Raising a lower bound one operator at a time: one Li–Al σ bond and four empty orbitals of LiAl²⁺ at 2.04 Å

LiAl²⁺, with its nuclei 2.04 Å apart along z. We keep 2 electrons in 6 localized RHF/cc-pVDZ orbitals, and freeze the other 12. Filled in the mean field: 1 = σ(Li–Al). Empty: 2 = pz(Al), 3 = px(Al), 4 = py(Al), 5 = py(Li), 6 = σ*(Li–Al).

Let a_p and b_p remove an up and a down electron from orbital p, and E_pq = a_p†a_q + b_p†b_q. Then H = Σ h_pq E_pq + ½ Σ (pq|rs) (E_pq E_rs − δ_qr E_ps) is defined by these rounded integrals, with h_pq = h_qp and (pq|rs) = (qp|rs) = (rs|pq). Any others are set to zero. That can drop small repulsion integrals. With that and the rounding, this H is only a model of the active space. Energies are in millihartree.
h11 = −1309, h22 = −992, h33 = −976, h44 = −976, h55 = −637, h66 = −593, h12 = 32, h16 = 46, h26 = 59, h45 = −69
(11|11) = 392, (11|22) = 324, (11|33) = 331, (11|44) = 331, (11|55) = 189, (11|66) = 221, (22|22) = 338, (22|33) = 293, (22|44) = 293, (22|55) = 159, (22|66) = 192, (33|33) = 331, (33|44) = 293, (33|55) = 161, (33|66) = 199, (44|44) = 331, (44|55) = 167, (44|66) = 199, (55|55) = 217, (55|66) = 174, (66|66) = 175
(12|12) = 67, (13|13) = 65, (14|14) = 65, (15|15) = 5, (16|16) = 19, (23|23) = 21, (24|24) = 21, (25|25) = 4, (26|26) = 8, (34|34) = 19, (36|36) = 8, (45|45) = 3, (46|46) = 8, (56|56) = 19
(11|12) = −32, (11|16) = −46, (11|26) = −12, (11|45) = 4, (22|12) = 25, (22|16) = −34, (22|26) = −4, (33|12) = 6, (33|16) = −38, (33|26) = −7, (44|12) = 6, (44|16) = −38, (44|26) = −7, (55|12) = −31, (55|16) = 6, (55|26) = −17, (66|12) = −19, (66|16) = −8, (66|26) = −10, (66|45) = 3
(12|16) = −5, (12|26) = 4, (12|45) = −7, (13|23) = 13, (13|36) = −7, (14|15) = 5, (14|24) = 13, (14|25) = −10, (14|46) = −7, (14|56) = 16, (15|24) = −4, (15|25) = −4, (15|46) = 3, (15|56) = 8, (16|45) = 3, (25|56) = −7, (46|56) = 4

E₀ is the lowest energy of this finite-basis H for 2 electrons with total spin 0. ⟨H⟩ is linear in the moments γ_pq = ⟨E_pq⟩ and Γ(pq|rs) = ⟨E_pq E_rs⟩ − δ_qr γ_ps, the spin-free one- and two-electron reduced density matrices (RDMs). As H is real, we can take the state to be real, with γ_pq = γ_qp and Γ(pq|rs) = Γ(rs|pq) = Γ(qp|sr). Minimizing ⟨H⟩ over all values of the moments that meet a chosen set of necessary conditions is a semidefinite program, and gives a lower bound (the variational 2-RDM method, or bootstrap).

Our operators are the excitations E_pq, the triplet excitations M_pq = √6 b_p†a_q, the singlet pairs S_pq = b_q a_p + b_p a_q, the triplet pairs T_pq = √6 a_q a_p, the hole pairs S† and T†, and c_p = √2 a_p and c†. The square roots only clear fractions. Averaging a state over all directions of its spin leaves γ and Γ unchanged, so we always do so, for trial states too. Then γ and Γ determine the averages of our operators' products. Normal ordering gives
⟨E_pq†E_rs⟩ = δ_pr γ_qs + Γ(qp|rs)
⟨M_pq†M_rs⟩ = 3δ_pr γ_qs − Γ(qp|rs) − 2Γ(qs|rp)
⟨S_pq†S_rs⟩ = Γ(pr|qs) + Γ(ps|qr)
⟨T_pq†T_rs⟩ = Γ(pr|qs) − Γ(ps|qr)
For holes, add 2δ_pq w_rs + 2δ_rs w_pq − δ_ps w_rq − δ_rq w_ps to each Γ(pq|rs), where w = δ − γ.

The N-representability conditions that we impose are:
- Sum rules, two for the number of electrons and one for the total spin: R = Σ γ_pp − 2, R_pq = Σ_r Γ(pq|rr) − γ_pq and V_pq = Σ_r Γ(pr|rq) − γ_pq are zero.
- Box bounds: 0 ≤ γ_pp ≤ 2, 0 ≤ Γ(pp|qq) ≤ 4, and any other γ is within ±1 and Γ within ±2.
- ⟨A†A⟩ ≥ 0 for each single operator A above.
- The square O†O has ⟨O†O⟩ ≥ 0 for every real combination O of the operators in a chosen basis, so that their moment matrix ⟨A†B⟩ is positive semidefinite. It has a block for each type of operator, and the constant 1 counts as type E. Complete blocks give the P (S, T), Q (S†, T†) and G (E, M) conditions. With only two electrons, P alone would already be exact.

This H is small enough to diagonalize, so we do that first. To make a trial state, we take the main kets of the exact lowest state, and optimize and round their amplitudes. This trial state, which we don't normalize, gives an upper bound. In its kets, pq creates the singlet pair a_p†b_q† + a_q†b_p†, and pp creates a_p†b_p†.
ψ = 200|11⟩ − 22|22⟩ − 20|33⟩ − 20|44⟩ + 5|12⟩ + 3|26⟩ − 3|45⟩ − 3|66⟩
Its energy is U ≈ −2246.952, and its correlation energy, counted from its first ket, is 21. The orbitals hold 1.93, 0.03, 0.02, 0.02, 0.00 and 0.00 electrons. By the gap we mean U minus the lower bound, and by a gain or loss a rise or fall of the lower bound. We also solve with complete blocks beforehand, and use that bound and E₀ to judge our progress and decide when to stop.

We start with the operators that act only within orbitals {1, 2}, {3, 5} or {4, 6}:
Complete blocks: c, c†
Block E: 1, E11, E12, E21, E22, E33, E35, E44, E46, E53, E55, E64, E66
Block M: M11, M12, M21, M22, M33, M35, M44, M46, M53, M55, M64, M66
Block S: S11, S12, S22, S33, S35, S44, S46, S55, S66
Block S†: S11†, S12†, S22†, S33†, S35†, S44†, S46†, S55†, S66†
Block T: T12, T35, T46
Block T†: T12†, T35†, T46†
The bound is then −3423.

At each step we look for single operators or small groups that would rule out the current minimizer, and shortlist them, mainly by cheap estimates that use ψ. We try each candidate by solving again, and keep the one that raises the bound most per operator. Those that we show or work through are picked afterwards: the winner, and a sample that favours large gains and violations. Choices are made before rounding, and ties or very near ties are broken arbitrarily. Gains, losses and computed bounds follow from the rounded gaps, so a very small gain or loss shows as zero. Moments, matrix entries, weights and other diagnostics are each rounded from unrounded values, so they can disagree in the last digits, or show as zero when small. Numbers are computed in floating point unless they are called proved. Proved bounds are rounded outwards, and the windows between them come from the printed numbers, as do percentages. By the minimizer we mean the optimal moments, taken near their analytic centre if they aren't unique.

The dual solution is a certificate: it writes ⟨H⟩ as the bound plus nonnegative terms, such as weighted squares. A term's slack is its value in ψ, so the slacks add up to the gap and show where the bound, or ψ, falls short. In a tight certificate, an operator's square can therefore have a large weight only if the operator nearly annihilates ψ. A certificate's split into squares isn't unique, so squares that we quote in different places can come from different splits.

Step 1. The gap is 1176. We try 30 candidates, and show 8.
Terms with most slack, taking at most one from each block: 88(2 + Γ(16|55)) has 176; 74(2 + Γ(16|66)) has 148; 32(2 + Γ(14|56)) has 64.
(a) The minimizer has Γ(11|16) = 2 (0.00 in ψ; coefficient −92 in ⟨H⟩, counting every term with this moment), γ11 = 1.93, γ16 = −0.02, γ66 = 0.00, Γ(11|11) = 1.93, Γ(11|66) = 0 and Γ(16|61) = 0. For O = M11 + M16,
⟨O†O⟩ = [3γ11 − 3Γ(11|11)] + [3γ66 − 2Γ(11|66) − Γ(16|61)] + 2[3γ16 − 3Γ(11|16)] = 0.00 + 0.00 − 12.12 = −12.12, against less than 0.1 in ψ.
Adding M16 would constrain Γ(16|55), Γ(16|66), Γ(15|56), Γ(12|26) and 5 more, whose box-bound terms have slack 176 + 148 + 60 + 44 + 68 = 496. It gains 345.
(b) The minimizer has Γ(16|55) = −2 (0.00 in ψ; coefficient 12 in ⟨H⟩), Γ(16|66) = −2 (0.00 in ψ; coefficient −16 in ⟨H⟩), γ55 = 0.00, Γ(55|55) = 0.00, Γ(55|66) = 0 and Γ(66|66) = 0.00. For O = E16 + 0.7 E55 + 0.7 E66,
⟨O†O⟩ = [γ66 + Γ(16|61)] + 0.49[γ55 + Γ(55|55)] + 0.49[γ66 + Γ(66|66)] + 1.4Γ(16|55) + 1.4Γ(16|66) + 0.98Γ(55|66) = 0.00 + 0.00 + 0.00 − 2.80 − 2.80 + 0.00 = −5.60, against less than 0.01 in ψ.
Adding E16 would constrain Γ(16|55), Γ(16|66), Γ(12|16), Γ(16|22) and 2 more, whose box-bound terms have slack 176 + 148 + 20 + 16 + 18 = 378. It gains 383.
(c) The minimizer has Γ(11|26) = 2 (0.00 in ψ; coefficient −24 in ⟨H⟩) and Γ(12|61) = 2 (0.00 in ψ; coefficient −10 in ⟨H⟩). For A = S12† and B = S16†,
⟨A†A⟩ = 2 − γ11 − γ22 + Γ(11|22) + Γ(12|21) = 0.04
⟨A†B⟩ = −γ26 + Γ(11|26) + Γ(12|61) = 4.01, ⟨B†B⟩ = 2 − γ11 − γ66 + Γ(11|66) + Γ(16|61) = 0.06
So O = A − B has ⟨O†O⟩ = −7.9, against 0.10 in ψ.
Adding S16† would constrain Γ(16|66), Γ(15|65), Γ(13|63), Γ(14|64) and 4 more, whose box-bound terms have slack 148 + 32 + 28 + 28 + 48 = 284. It gains 278.
Gains from other candidates: M26 → 135; M26, M45 and M62 → 273; S15 → 24; S16 → 296; S26† → 80.
We keep E16, which moves an electron from σ*(Li–Al) to σ(Li–Al). To see why E16 and E21 go together, note that E16|26⟩ = E21|11⟩. These kets have amplitudes 3 and 200 in ψ, so they cancel in E16 − 0.015 E21. Its square averages to 0.00044 in ψ, against 0.00087 for E16 alone. The new certificate has E16 in the square of E16 − 0.3 E11 − 0.03 E21 + 0.6 + …, with weight 151, and its cross terms with E16 supply −90 of the coefficient −92 of Γ(11|16) in ⟨H⟩.

Step 2. The gap is 793. We try 31 candidates, and show 8.
Terms with most slack: 32(2 + Γ(14|56)) has 64; 32(2 + Γ(14|65)) has 64; 30(2 + Γ(15|56)) has 60.
(a) The minimizer has Γ(15|65) = −2 (0.00 in ψ; coefficient 16 in ⟨H⟩), Γ(11|66) = 0, Γ(16|61) = 0 and Γ(55|55) = 0.00. For O = S16 + S55,
⟨O†O⟩ = [Γ(11|66) + Γ(16|61)] + 2Γ(55|55) + 4Γ(15|65) = 0.00 + 0.00 − 8.00 = −8.00, against 0 in ψ.
Adding S16 would constrain Γ(15|65), Γ(13|63), Γ(14|64), Γ(12|62) and Γ(11|26), whose box-bound terms have slack 32 + 28 + 28 + 16 + 8 = 112. It gains 124.
(b) The minimizer has Γ(12|26) = −2 (0.00 in ψ; coefficient 8 in ⟨H⟩), Γ(26|55) = 2 (0.00 in ψ; coefficient −34 in ⟨H⟩), γ22 = 0.03, γ55 = 0.00, Γ(12|21) = 0.00, Γ(12|55) = 0.00 and Γ(26|62) = 0. For O = E62 + 0.7 E12 − 0.7 E55,
⟨O†O⟩ = [γ22 + Γ(26|62)] + 0.49[γ22 + Γ(12|21)] + 0.49[γ55 + Γ(55|55)] + 1.4Γ(12|26) − 1.4Γ(26|55) − 0.98Γ(12|55) = 0.03 + 0.01 + 0.00 − 2.80 − 2.80 + 0.00 = −5.56, against 0.04 in ψ.
Adding E62 would constrain Γ(12|26), Γ(26|55), Γ(22|26), Γ(12|62) and 3 more, whose box-bound terms have slack 44 + 28 + 24 + 16 + 32 = 144. It gains 143.
(c) The minimizer has Γ(25|56) = 2 (0.00 in ψ; coefficient −14 in ⟨H⟩) and Γ(22|66) = 0. For O = M55 + M62,
⟨O†O⟩ = [3γ55 − 3Γ(55|55)] + [3γ22 − 2Γ(22|66) − Γ(26|62)] − 2[2Γ(25|56) + Γ(26|55)] = 0.00 + 0.09 − 12.00 = −11.91, against 0.1 in ψ.
Adding M62 would constrain Γ(12|26), Γ(25|56), Γ(26|55), Γ(22|26) and 4 more, whose box-bound terms have slack 44 + 28 + 28 + 24 + 48 = 172. It gains 141.
Gains from other candidates: M16 → 124; M26 → 128; M26, M45 and M54 → 266; M61 → 104; S16† → 117.
We keep E62, which moves an electron from pz(Al) to σ*(Li–Al). Since E62 takes an electron from the nearly empty pz(Al), it nearly annihilates ψ, and its square averages to only 0.025 there. The new certificate has E62 in the square of E62 − 0.56 E16 + 0.54 E22 − 0.46 + …, with weight 24.

Step 3. The gap is 650. We try 30 candidates.
The off-diagonal moments that lower the minimizer's energy most, relative to ψ, are Γ(14|56) = −2 (0.00 in ψ; coefficient 32 in ⟨H⟩), Γ(14|65) = −2 (0.00 in ψ; coefficient 32 in ⟨H⟩) and Γ(14|25) = 2 (0.00 in ψ; coefficient −20 in ⟨H⟩).
As a check, we then solve for each operator not yet in block M, with these gains: M13 → 0; M14 → 28; M15 → 74; M16 → 61; M23 → 0; M24 → 0; M25 → 0; M26 → 29; M31 → 0; M32 → 0; M34 → 0; M36 → 0; M41 → 25; M42 → 0; M43 → 0; M45 → 137; M51 → 62; M52 → 0; M54 → 130; M56 → 34; M61 → 58; M62 → 29; M63 → 0; M65 → 34.
The best of these is also the best of our candidates. We keep M45, which moves an electron from py(Li) to py(Al) and flips its spin. Since M45 takes an electron from the nearly empty py(Li), it nearly annihilates ψ, and its square averages to about 0 there. The new certificate has M45 in the square of M45 + 0.06 M12 − 0.03 M11 + …, with weight 83, and its cross terms with M45 supply all of the coefficient −20 of Γ(14|52) in ⟨H⟩.

In tables, O combines the new operators, and perhaps some already in the basis, so that its square has a negative average at the minimizer.

Step 4. The gap is 513. We try 31 candidates, and show 10.
Slack in each block or other part of the certificate, leaving out any that rounds to zero: box bounds 510, E 2, M 1.
Terms with most slack: 32(2 + Γ(14|56)) has 64; 32(2 + Γ(14|65)) has 64; 30(2 + Γ(15|56)) has 60.
The minimizer has Γ(14|56) = −2 (0.00 in ψ; coefficient 32 in ⟨H⟩), Γ(16|54) = −2 (0.00 in ψ; coefficient 6 in ⟨H⟩), Γ(11|55) = 0.00, Γ(15|51) = 0.00, Γ(44|66) = 0 and Γ(46|64) = 0. For O = S15 + S46,
⟨O†O⟩ = [Γ(11|55) + Γ(15|51)] + [Γ(44|66) + Γ(46|64)] + 2[Γ(14|56) + Γ(16|54)] = 0.00 + 0.00 − 8.00 = −8.00, against 0 in ψ.
Adding S15 would constrain Γ(14|56) and Γ(16|54), whose box-bound terms have slack 64 + 12 = 76. It gains 24.
Other candidates:
add | O | ⟨O†O⟩ | in ψ | gain
E15 | E15 + E46 | −4.0 | <0.01 | 24
E54 | E16 + E54 | −4.0 | 0.02 | 50
M15 | M15 − M46 | −12 | <0.1 | 74
M16 | M16 − M45 | −12 | <0.1 | 117
M41 | M64 + 0.6 M41 | −5.1 | 2.1 | 25
M65 | M46 − M65 | −12 | <0.1 | 20
S45 | S45 + S66 | −8.0 | <0.01 | 69
S16† | S16† − 0.5 S44† + 0.5 S55† | −5.9 | 2.1 | 82
S45† | S12† − 0.8 S45† | −5.1 | 1.3 | 57
We keep M16, which moves an electron from σ*(Li–Al) to σ(Li–Al) and flips its spin.

Step 5. The gap is 396. We try 30 candidates, and show 10.
(a) The minimizer has Γ(14|65) = −2 (0.00 in ψ; coefficient 32 in ⟨H⟩), Γ(15|64) = −2 (0.00 in ψ; coefficient 6 in ⟨H⟩), γ55 = 0.00, γ66 = 0.00, Γ(11|55) = 0.00, Γ(15|51) = 0.00, Γ(44|66) = 0 and Γ(46|64) = 0. For O = M15 − M46,
⟨O†O⟩ = [3γ55 − 2Γ(11|55) − Γ(15|51)] + [3γ66 − 2Γ(44|66) − Γ(46|64)] + 2[2Γ(14|65) + Γ(15|64)] = 0.00 + 0.00 − 12.00 = −12.00, against less than 0.1 in ψ.
Adding M15 would constrain Γ(14|65), Γ(15|46), Γ(15|64) and Γ(16|45), whose box-bound terms have slack 64 + 12 + 12 + 12 = 100. It gains 74.
(b) The minimizer has Γ(15|65) = −2 (0.00 in ψ; coefficient 16 in ⟨H⟩), Γ(11|66) = 0, Γ(16|61) = 0 and Γ(55|55) = 0.00. For O = S16 + S55,
⟨O†O⟩ = [Γ(11|66) + Γ(16|61)] + 2Γ(55|55) + 4Γ(15|65) = 0.00 + 0.00 − 8.00 = −8.00, against 0 in ψ.
Adding S16 would constrain Γ(15|65), Γ(13|63) and Γ(14|64), whose box-bound terms have slack 32 + 28 + 28 = 88. It gains 88.
(c) The minimizer has Γ(14|64) = 2 (0.00 in ψ; coefficient −14 in ⟨H⟩) and Γ(15|65) = −2 (0.00 in ψ; coefficient 16 in ⟨H⟩). For A = S16†, B = S44† and C = S55†,
⟨A†A⟩ = 2 − γ11 − γ66 + Γ(11|66) + Γ(16|61) = 0.07
⟨A†B⟩ = 2Γ(14|64) = 4, ⟨B†B⟩ = 4 − 4γ44 + 2Γ(44|44) = 3.96
⟨A†C⟩ = 2Γ(15|65) = −4, ⟨B†C⟩ = 2Γ(45|45) = 0.01, ⟨C†C⟩ = 4 − 4γ55 + 2Γ(55|55) = 3.99
So O = A − 0.5B + 0.5C has ⟨O†O⟩ = −5.9, against 2.1 in ψ.
Adding S16† would constrain Γ(15|65), Γ(13|63) and Γ(14|64), whose box-bound terms have slack 32 + 28 + 28 = 88. It gains 82.
Gains from other candidates: E14 and E56 → 112; E51 → 22; E65 → 20; M56 → 20; S45 → 69; S45† → 57; T15 → 20.
We keep S16, which takes a singlet pair from σ(Li–Al) and σ*(Li–Al).

Step 6. The gap is 308. We try 30 candidates, and show 9.
Slack by part: box bounds 306, E 1, M 1.
Terms with most slack: 32(2 + Γ(14|65)) has 64; 20(2 − Γ(14|25)) has 40; 14(2 − Γ(25|56)) has 28.
(a) The minimizer has Γ(14|25) = 2 (0.00 in ψ; coefficient −20 in ⟨H⟩) and Γ(14|65) = −2 (0.00 in ψ; coefficient 32 in ⟨H⟩). For A = E14, B = E52 and C = E56,
⟨A†A⟩ = γ44 + Γ(14|41) = 0.02
⟨A†B⟩ = Γ(14|25) = 2, ⟨B†B⟩ = γ22 + Γ(25|52) = 0.03
⟨A†C⟩ = Γ(14|65) = −2, ⟨B†C⟩ = γ26 + Γ(25|56) = 1.99, ⟨C†C⟩ = γ66 + Γ(56|65) = 0.00
So O = A − B + C has ⟨O†O⟩ = −12, against 0.1 in ψ.
Adding E14, E52 and E56 would constrain Γ(14|65), Γ(14|25), Γ(25|56) and Γ(46|56), whose box-bound terms have slack 64 + 40 + 28 + 16 = 148. They gain 152, and separately they gain 0, 0 and 20.
(b) The minimizer has Γ(16|45) = −2 (0.00 in ψ; coefficient 6 in ⟨H⟩), γ44 = 0.02, γ66 = 0.00, Γ(16|61) = 0.00 and Γ(45|54) = 0. For O = E16 + E54,
⟨O†O⟩ = [γ66 + Γ(16|61)] + [γ44 + Γ(45|54)] + 2Γ(16|45) = 0.00 + 0.02 − 4.00 = −3.98, against 0.02 in ψ.
Adding E54 would constrain Γ(12|45), Γ(16|45), Γ(12|54), Γ(11|45) and Γ(45|66), whose box-bound terms have slack 20 + 12 + 8 + 6 + 4 = 50. It gains 50.
(c) The minimizer has Γ(14|65) = −2 (0.00 in ψ; coefficient 32 in ⟨H⟩), Γ(15|64) = −2 (0.00 in ψ; coefficient 6 in ⟨H⟩), γ55 = 0.00, Γ(11|55) = 0.00, Γ(15|51) = 0.00, Γ(44|66) = 0 and Γ(46|64) = 0. For O = M15 − M46,
⟨O†O⟩ = [3γ55 − 2Γ(11|55) − Γ(15|51)] + [3γ66 − 2Γ(44|66) − Γ(46|64)] + 2[2Γ(14|65) + Γ(15|64)] = 0.00 + 0.00 − 12.00 = −12.00, against less than 0.1 in ψ.
Adding M15 would constrain Γ(14|65), Γ(15|46), Γ(15|64) and Γ(16|45), whose box-bound terms have slack 64 + 12 + 12 + 12 = 100. It gains 74.
Gains from other candidates: M51 → 62; S26 → 29; S45 → 93; S45† → 57; T14, T15 and T56 → 30; T56 → 4.
We keep S45, which takes a singlet pair from py(Al) and py(Li).

Step 7. The gap is 215.2. We try 29 candidates, and show 8.
Terms with most slack: 26(2 − Γ(15|64)) has 52; 14(2 − Γ(25|56)) has 28; 14(2 − Γ(25|65)) has 28.
(a) The minimizer has Γ(15|46) = −2 (0.00 in ψ; coefficient 6 in ⟨H⟩), Γ(16|45) = −2 (0.00 in ψ; coefficient 6 in ⟨H⟩), Γ(11|44) = 0, Γ(14|41) = 0, Γ(55|66) = 0 and Γ(56|65) = 0. For O = S14 + S56,
⟨O†O⟩ = [Γ(11|44) + Γ(14|41)] + [Γ(55|66) + Γ(56|65)] + 2[Γ(15|46) + Γ(16|45)] = 0.00 + 0.00 − 8.00 = −8.00, against 0 in ψ.
Adding S14 and S56 would constrain Γ(15|46), Γ(16|45) and Γ(45|66), whose box-bound terms have slack 12 + 12 + 4 = 28. They gain 28.0, and separately they gain 0.0 and 4.0.
(b) The minimizer has Γ(25|65) = 2 (0.00 in ψ; coefficient −14 in ⟨H⟩), Γ(22|66) = 0, Γ(26|62) = 0 and Γ(55|55) = 0.00. For O = S26 − S55,
⟨O†O⟩ = [Γ(22|66) + Γ(26|62)] + 2Γ(55|55) − 4Γ(25|65) = 0.00 + 0.00 − 8.00 = −8.00, against less than 0.01 in ψ.
Adding S26 would constrain Γ(25|65), whose box-bound term has slack 28. It gains 28.7.
(c) The minimizer has γ44 = 0.02, γ55 = 0.00, Γ(11|55) = 0.00, Γ(15|51) = 0.00, Γ(44|66) = 0 and Γ(46|64) = 0. For O = M15 − M64,
⟨O†O⟩ = [3γ55 − 2Γ(11|55) − Γ(15|51)] + [3γ44 − 2Γ(44|66) − Γ(46|64)] + 2[Γ(15|46) + 2Γ(16|45)] = 0.00 + 0.06 − 12.00 = −11.94, against 0.1 in ψ.
Adding M15 would constrain Γ(15|64), Γ(15|46) and Γ(16|45), whose box-bound terms have slack 52 + 12 + 12 = 76. It gains 69.9.
Gains from other candidates: E15 → 64.0; E51 → 58.2; M54 → 18.3; M62 → 28.4; S15† → 11.9.
We keep M15, which moves an electron from py(Li) to σ(Li–Al) and flips its spin. The new certificate has M15 in the square of M15 − 0.86 M46 − 0.1 M64, with weight 15, and its cross terms with M15 supply all of the coefficient 6 of Γ(16|45) in ⟨H⟩.

Step 8. The gap is 145.3. We try 29 candidates, and show 9.
Terms with most slack: 14(2 − Γ(25|56)) has 28; 14(2 − Γ(25|65)) has 28.
(a) The minimizer has Γ(25|56) = 2 (0.00 in ψ; coefficient −14 in ⟨H⟩), γ55 = 0.00, γ66 = 0.00, Γ(22|66) = 0, Γ(26|55) = 0.00, Γ(26|62) = 0 and Γ(55|55) = 0.00. For O = M26 + M55,
⟨O†O⟩ = [3γ66 − 2Γ(22|66) − Γ(26|62)] + [3γ55 − 3Γ(55|55)] − 2[2Γ(25|56) + Γ(26|55)] = 0.00 + 0.00 − 8.00 = −8.00, against less than 0.01 in ψ.
Adding M26 would constrain Γ(25|56), whose box-bound term has slack 28. It gains 28.2.
(b) The minimizer has Γ(16|54) = 2 (0.00 in ψ; coefficient 6 in ⟨H⟩), Γ(16|61) = 0.00 and Γ(45|54) = 0.00. For O = E16 − E45,
⟨O†O⟩ = [γ66 + Γ(16|61)] + [γ55 + Γ(45|54)] − 2Γ(16|54) = 0.00 + 0.00 − 4.00 = −4.00, against less than 0.01 in ψ.
Adding E45 would constrain Γ(12|45), Γ(16|54), Γ(12|54), Γ(11|45) and Γ(45|66), whose box-bound terms have slack 20 + 20 + 8 + 6 + 4 = 58. It gains 57.5.
(c) The minimizer has Γ(15|46) = −2 (0.00 in ψ; coefficient 6 in ⟨H⟩), γ44 = 0.02, Γ(15|51) = 0.00 and Γ(46|64) = 0. For O = E15 + E64,
⟨O†O⟩ = [γ55 + Γ(15|51)] + [γ44 + Γ(46|64)] + 2Γ(15|46) = 0.00 + 0.02 − 4.00 = −3.98, against 0.02 in ψ.
Adding E15 would constrain Γ(15|46), whose box-bound term has slack 6. It gains 6.0.
Gains from other candidates: E51 → 6.0; M24 → 20.2; M25 and M56 → 32.0; S26 → 28.8; S26† → 8.9; T45 → 24.0.
We keep E45, which moves an electron from py(Li) to py(Al).

Step 9. The gap is 87.8. We try 30 candidates, and show 8.
Slack by part: box bounds 86, E 1, M 1.
(a) The minimizer has Γ(25|56) = 2 (0.00 in ψ; coefficient −14 in ⟨H⟩), Γ(25|65) = 2 (0.00 in ψ; coefficient −14 in ⟨H⟩), γ55 = 0.00, γ66 = 0.00, Γ(25|52) = 0.00, Γ(56|56) = 0.00 and Γ(56|65) = 0. For O = E25 − 0.7 E56 − 0.7 E65,
⟨O†O⟩ = [γ55 + Γ(25|52)] + 0.49[γ66 + Γ(56|65)] + 0.49[γ55 + Γ(56|65)] − 1.4Γ(25|65) − 1.4Γ(25|56) + 0.98Γ(56|56) = 0.00 + 0.00 + 0.00 − 2.80 − 2.80 + 0.00 = −5.60, against less than 0.01 in ψ.
Adding E25, E56 and E65 would constrain Γ(25|56) and Γ(25|65), whose box-bound terms have slack 28 + 28 = 56. They gain 56.0, though none of them helps alone.
(b) The minimizer has γ22 = 0.03, Γ(22|66) = 0, Γ(26|55) = 0.01, Γ(26|62) = 0 and Γ(55|55) = 0.00. For O = M55 + M62,
⟨O†O⟩ = [3γ55 − 3Γ(55|55)] + [3γ22 − 2Γ(22|66) − Γ(26|62)] − 2[2Γ(25|56) + Γ(26|55)] = 0.00 + 0.09 − 8.02 = −7.93, against 0.08 in ψ.
Adding M62 would constrain Γ(25|56), whose box-bound term has slack 28. It gains 28.5.
(c) For O = S26 − S55,
⟨O†O⟩ = [Γ(22|66) + Γ(26|62)] + 2Γ(55|55) − 4Γ(25|65) = 0.00 + 0.00 − 8.00 = −8.00, against less than 0.01 in ψ.
Adding S26 would constrain Γ(25|65), whose box-bound term has slack 28. It gains 28.8.
Gains from other candidates: E25, E52 and E65 → 55.9; M25 and M56 → 28.0; M26 → 28.2; S26† → 8.9; T45 → 24.0.
We keep S26, which takes a singlet pair from pz(Al) and σ*(Li–Al). Note that S26|26⟩ = S11|11⟩. These kets have amplitudes 3 and 200 in ψ, so they cancel in S26 − 0.015 S11. Its square averages to 0 in ψ, against 0.00087 for S26 alone. The new certificate has S26 in the square of S26 − 0.19 S16 − 0.016 S11 − 0.013 S55 + …, with weight 271, and its cross terms with S26 supply all of the coefficient −14 of Γ(25|65) in ⟨H⟩.

Step 10. The gap is 59.0. We try 29 candidates, and show 7.
Off the diagonal, the energy is lowered most by Γ(14|25) = 2.00 (0.00 in ψ; coefficient −20 in ⟨H⟩), Γ(25|56) = 2 (0.00 in ψ; coefficient −14 in ⟨H⟩) and Γ(15|46) = −2 (0.00 in ψ; coefficient 6 in ⟨H⟩).
add | O | ⟨O†O⟩ | in ψ | gain
E24, E51 | E24 + 0.6 E51 | −1.7 | 0.72 | 27.5
M62 | M55 + M62 | −7.9 | 0.08 | 28.0
M26 | M26 + M55 | −8.0 | <0.01 | 28.0
M61 | M45 − 0.4 M61 | −1.5 | 0.93 | 5.9
S25, S56 | S25 − S56 | −4.0 | 0 | 28.1
T45 | T12 − T45 | −8.0 | 0 | 24.0
T45† | T12† − 0.5 T45† | −2.4 | 1.6 | 18.3
We keep M62, which moves an electron from pz(Al) to σ*(Li–Al) and flips its spin.

Step 11. The gap is 31.0. We try 29 candidates.
Slack by part: box bounds 30.0, E 0.4, M 0.6.
Terms with most slack: 12(2 + Γ(15|24)) has 24; 3.0(2 + Γ(15|46)) has 6.
As a check, we then solve for each operator not yet in block M, with these gains: M13 → 0.0; M14 → 0.1; M23 → 0.0; M24 → 0.7; M25 → 0.0; M26 → 0.0; M31 → 0.0; M32 → 0.0; M34 → 0.0; M36 → 0.0; M41 → 0.1; M42 → 23.8; M43 → 0.0; M51 → 0.0; M52 → 0.0; M54 → 6.6; M56 → 0.0; M61 → 6.0; M63 → 0.0; M65 → 0.0.
And for each not yet in block T: T13 → 0.0; T14 → 0.0; T15 → 0.1; T16 → 0.0; T23 → 0.0; T24 → 0.0; T25 → 0.0; T26 → 0.0; T34 → 0.0; T36 → 0.0; T45 → 24.0; T56 → 0.0.
The best of these is also the best of our candidates. We keep T45, which takes a triplet pair from py(Al) and py(Li). The new certificate has T45 in the square of T45 − 0.016 T12, with weight 191, and its cross terms with T45 supply −6.0 of the coefficient −20 of Γ(14|25) in ⟨H⟩.

Step 12. The gap is 6.98. We try 29 candidates, and show 8.
Slack by part: box bounds 6.0, E 0.4, M 0.6.
Terms with most slack: 3.0(2 + Γ(15|46)) has 6.0.
(a) The minimizer has Γ(15|46) = −2 (0.00 in ψ; coefficient 6 in ⟨H⟩) and Γ(16|45) = 1.00 (0.00 in ψ; coefficient 6 in ⟨H⟩). For A = T14† and B = T56†,
⟨A†A⟩ = 6 − 3γ11 − 3γ44 + Γ(11|44) − Γ(14|41) = 0.15
⟨A†B⟩ = Γ(15|46) − Γ(16|45) = −3.00, ⟨B†B⟩ = 6 − 3γ55 − 3γ66 + Γ(55|66) − Γ(56|65) = 5.99
So O = A + 0.4B has ⟨O†O⟩ = −1.3, against 1.1 in ψ.
Adding T14† and T56† would constrain Γ(15|46), whose box-bound term has slack 6.0. They gain 4.08, though neither helps alone.
(b) The minimizer has Γ(15|46) = −2 (0.00 in ψ; coefficient 6 in ⟨H⟩), γ44 = 0.02, γ66 = 0.00, Γ(11|66) = 0, Γ(16|45) = 1.00, Γ(16|61) = 0, Γ(44|55) = 0.00 and Γ(45|54) = 0.00. For O = M16 − M54,
⟨O†O⟩ = [3γ66 − 2Γ(11|66) − Γ(16|61)] + [3γ44 − 2Γ(44|55) − Γ(45|54)] + 2[2Γ(15|46) + Γ(16|45)] = 0.00 + 0.06 − 6.00 = −5.94, against 0.06 in ψ.
Adding M54 would constrain Γ(15|46), whose box-bound term has slack 6.0. It gains 6.58.
(c) The minimizer has γ55 = 0.00, Γ(15|51) = 0.00 and Γ(46|64) = 0. For O = E15 + E64,
⟨O†O⟩ = [γ55 + Γ(15|51)] + [γ44 + Γ(46|64)] + 2Γ(15|46) = 0.00 + 0.02 − 4.00 = −3.98, against 0.02 in ψ.
Adding E15 would constrain Γ(15|46), whose box-bound term has slack 6.0. It gains 6.01.
Gains from other candidates: E51 → 5.91; E61 → 5.98; M61 → 5.93; S14 and S56 → 5.98; T14 and T56 → 6.01.
We keep M54, which moves an electron from py(Al) to py(Li) and flips its spin.

If a square averages to −v at the minimizer, forcing it up to zero should raise the bound by about kv²/2, where k is its stiffness. A new operator often gains more than that, since it allows other squares too. One extra solve gives the stiffness of every square: 1/k = gᵀ(∇²Φ)⁻¹g, where g is the gradient of that average with respect to the independent moments, and Φ = −μ Σ log det is the interior-point solver's barrier, summed over the blocks and scalar inequalities, at the central path's point with μ = gap/200. These estimates can be a poor guide, so we leave them out at steps where box bounds account for much of the gap, and out of a step's table, or its set of worked examples, if that has an estimate far above the gap.

Step 13. The gap is 0.400. We try 29 candidates, and show 11.
Terms with most slack: the square of E45 + 0.11 E66 + 0.1 E11 − 0.2 + … with weight 328 has 0.16; the square of M12 − 0.68 M22 + 0.66 M45 + 0.41 M55 + … with weight 20 has 0.10.
(a) The minimizer has Γ(12|45) = 0.029 (0.000 in ψ; coefficient −14 in ⟨H⟩), γ44 = 0.021, γ55 = 0.001, Γ(11|55) = 0, Γ(15|42) = −0.010, Γ(15|51) = 0, Γ(22|44) = 0 and Γ(24|42) = 0. For O = M15 + 0.6 M24,
⟨O†O⟩ = [3γ55 − 2Γ(11|55) − Γ(15|51)] + 0.36[3γ44 − 2Γ(22|44) − Γ(24|42)] − 1.2[2Γ(12|45) + Γ(15|42)] = 0.003 + 0.023 − 0.058 = −0.032, against 0.023 in ψ.
Adding M24 would give the enlarged matrix the lowest eigenvalue −0.025, whose eigenvector's square has stiffness 260, which suggests a gain of 0.081. It gains 0.173.
(b) The minimizer has Γ(15|64) = 0.0033 (0.0000 in ψ; coefficient 6 in ⟨H⟩) and Γ(14|65) = −0.0031 (0.0000 in ψ; coefficient 32 in ⟨H⟩). For A = T16 and B = T45,
⟨A†A⟩ = Γ(11|66) − Γ(16|61) = 0
⟨A†B⟩ = Γ(14|65) − Γ(15|64) = −0.0063, ⟨B†B⟩ = Γ(44|55) − Γ(45|54) = 0
So O = A + B has ⟨O†O⟩ = −0.013, against 0 in ψ.
Adding T16 would give eigenvalue −0.0063 and stiffness 4900, so we expect 0.10. It gains 0.044.
(c) The minimizer has Γ(14|65) = −0.0031 (0.0000 in ψ; coefficient 32 in ⟨H⟩). For A = M15, B = M46 and C = M41,
⟨A†A⟩ = 3γ55 − 2Γ(11|55) − Γ(15|51) = 0.0027
⟨A†B⟩ = −2Γ(14|65) − Γ(15|64) = 0.0028, ⟨B†B⟩ = 3γ66 − 2Γ(44|66) − Γ(46|64) = 0.0032
⟨A†C⟩ = −3Γ(14|15) = 0.102, ⟨B†C⟩ = 3γ16 − Γ(14|46) − 2Γ(16|44) = −0.014, ⟨C†C⟩ = 3γ11 − 2Γ(11|44) − Γ(14|41) = 5.80
So O = A − 0.7B − 0.02C has ⟨O†O⟩ = −0.0018, against 0.0015 in ψ.
Adding M41 would give eigenvalue −0.0012 and stiffness 49000, so we expect 0.035. It gains 0.028.
Gains from other candidates: E15 → 0.041; E15, E24 and E42 → 0.088; E26 → 0.024; E54 → 0.156; M61 → 0.063; S14 → 0.002; S14 and S25 → 0.214; T14 and T56 → 0.026.
We keep M24, which moves an electron from py(Al) to pz(Al) and flips its spin.

With 13 operators added, the bound is −2247.179 and the gap is 0.227. We stop here, because little is left to gain in this way.

To judge what completing one block would gain, we can add up kv²/2 over the negative eigenvectors that it would have at the last minimizer:
block | lowest eigenvalue | Σ kv²/2 | gain
E | −0.010 | 0.047 | 0.169
M | −0.020 | 0.089 | 0.183
S | −0.0078 | 0.055 | 0.142
S† | 0.0056 | 0 | 0.000
T | −0.023 | 0.056 | 0.128
T† | 0.12 | 0 | 0.000
Completing every block, which gives all of P, Q and G, would leave a gap of 0.043. Adding the T1 and T2 conditions as well, ⟨O†O + OO†⟩ ≥ 0 for every cubic O, would leave 0.043.

For a proof in whole numbers, we take the conditions that we chose, and leave out operators or split blocks wherever that loses little. We then search for whole numbers near their sum-of-squares certificate for 100⟨H⟩, by lattice reduction and simulated annealing. Each Gram matrix Z below is given by its lower triangle. It is positive semidefinite, since in Gaussian elimination every pivot is positive, and so Σ Z_AB ⟨A†B⟩ ≥ 0.

1: 24415
E66: −16098 10895
E45: −2223 1067 8074
E33: −12399 8221 967 6312
E22: −12303 8116 967 6250 6205
E44: −11971 7923 −277 6101 6059 6116
E11: −12067 7957 1117 6128 6080 5914 5965
E16: 7268 −4635 −500 −3650 −3658 −3650 −3623 3677
E12: −4939 3217 −200 2513 2519 2511 2400 −32 2840
E62: −1242 901 0 650 627 614 614 −303 239 97
E21: −664 431 −26 337 338 339 324 −61 320 31 37
Pivots: 24415, 281, 7305, 6.5, 2.3, 2.9, 0.66, 174, 8.0, 1.1, 0.001

M66: 20287
M55: 7153 14927
M22: 12456 7853 12459
M11: 10855 8598 7964 10742
M44: 7573 4823 7884 7903 10416
M12: −2167 939 −2934 1498 0 3362
M45: −408 1350 187 −299 −288 509 2806
M16: −1833 −750 −288 35 0 540 −800 1628
M54: 208 −1501 −187 49 1012 117 14 −100 478
M62: 1101 350 109 544 12 165 0 −247 0 142
M21: 169 −89 207 −98 0 −254 −75 −33 −9 −11 20
Pivots: 20287, 12405, 3845, 3099, 2420, 501, 1500, 167, 0.12, 0.79, 0.0003

M15: 1320
M46: −1300 1311
M24: 316 −314 76
M64: −100 102 −24 9
Pivots: 1320, 31, 0.10, 0.34

S66: 23752
S26: 1376 18057
S33: 200 0 15638
S44: 353 −471 475 14562
S55: 475 −350 0 96 13234
S22: 200 325 525 525 100 8300
S16: −407 −5296 −350 −350 400 168 6259
S45: 200 0 0 1708 257 0 −1000 3178
S12: −219 450 650 650 −200 −3794 1160 −700 2810
S11: 475 −269 1625 1625 125 1134 −11 250 −387 480
Pivots: 23752, 17977, 15636, 14529, 13216, 8256, 4665, 2779, 396, 0.0005

T45: 19988
T12: −300 2061
Pivots: 19988, 2056

Sum rules: −100153 R + 23545 R11 − 4500 R12 − 300 R16 + 14516 R22 − 2700 R26 − 6182 R33 − 4198 R44 − 1934 R45 + 13924 R55 − 4455 R66 + 21356 V11 + 2600 V12 − 1400 V16 + 16956 V22 − 14856 V33 + 16756 V44 + 14856 V55 + 15656 V66
Subtract the averages of all these from 100⟨H⟩. For example, these coefficients of 100⟨H⟩ split as follows:
γ12: 6400 = −5730 (E) + 10230 (M) + 1900 (sum rules)
Γ(11|12): −6400 = 5448 (E) − 8400 (M) − 1548 (S) − 1900 (sum rules)
Γ(12|12): 6700 = 640 (E) + 1524 (M) + 4536 (S)
Γ(13|13): 6500 = 6500 (S)
Γ(14|14): 6500 = 6500 (S)
Γ(16|16): 1900 = 1900 (S)
Γ(23|23): 2100 = 2100 (S)
Γ(24|24): 2100 = 2100 (S)
The remainder is −224721 + γ33 + 3481Γ(11|33) + 17731Γ(11|44) + 1267Γ(11|55) + 5803Γ(11|66) + 8466Γ(22|33) + 22784Γ(22|44) + 3166Γ(22|55) + 46Γ(22|66) + 27478Γ(33|44) + 8358Γ(33|55) + 14095Γ(33|66) + 22Γ(44|55) + 30493Γ(44|66) + 383Γ(55|55) + 22237Γ(55|66) + 11Γ(66|66), which by the box bounds is at least −224721.
So E₀ ≥ −224721/100. The computed bound was −2247.179, so this shorter proof gives up 0.031.

With the trial state, we have proved −2247.210 ≤ E₀ ≤ −2246.951, a window of 0.259, or 1.2% of ψ's correlation energy. Our earlier diagonalization gave E₀ ≈ −2246.994, so the lower bound is off by 0.216 and the upper by 0.043.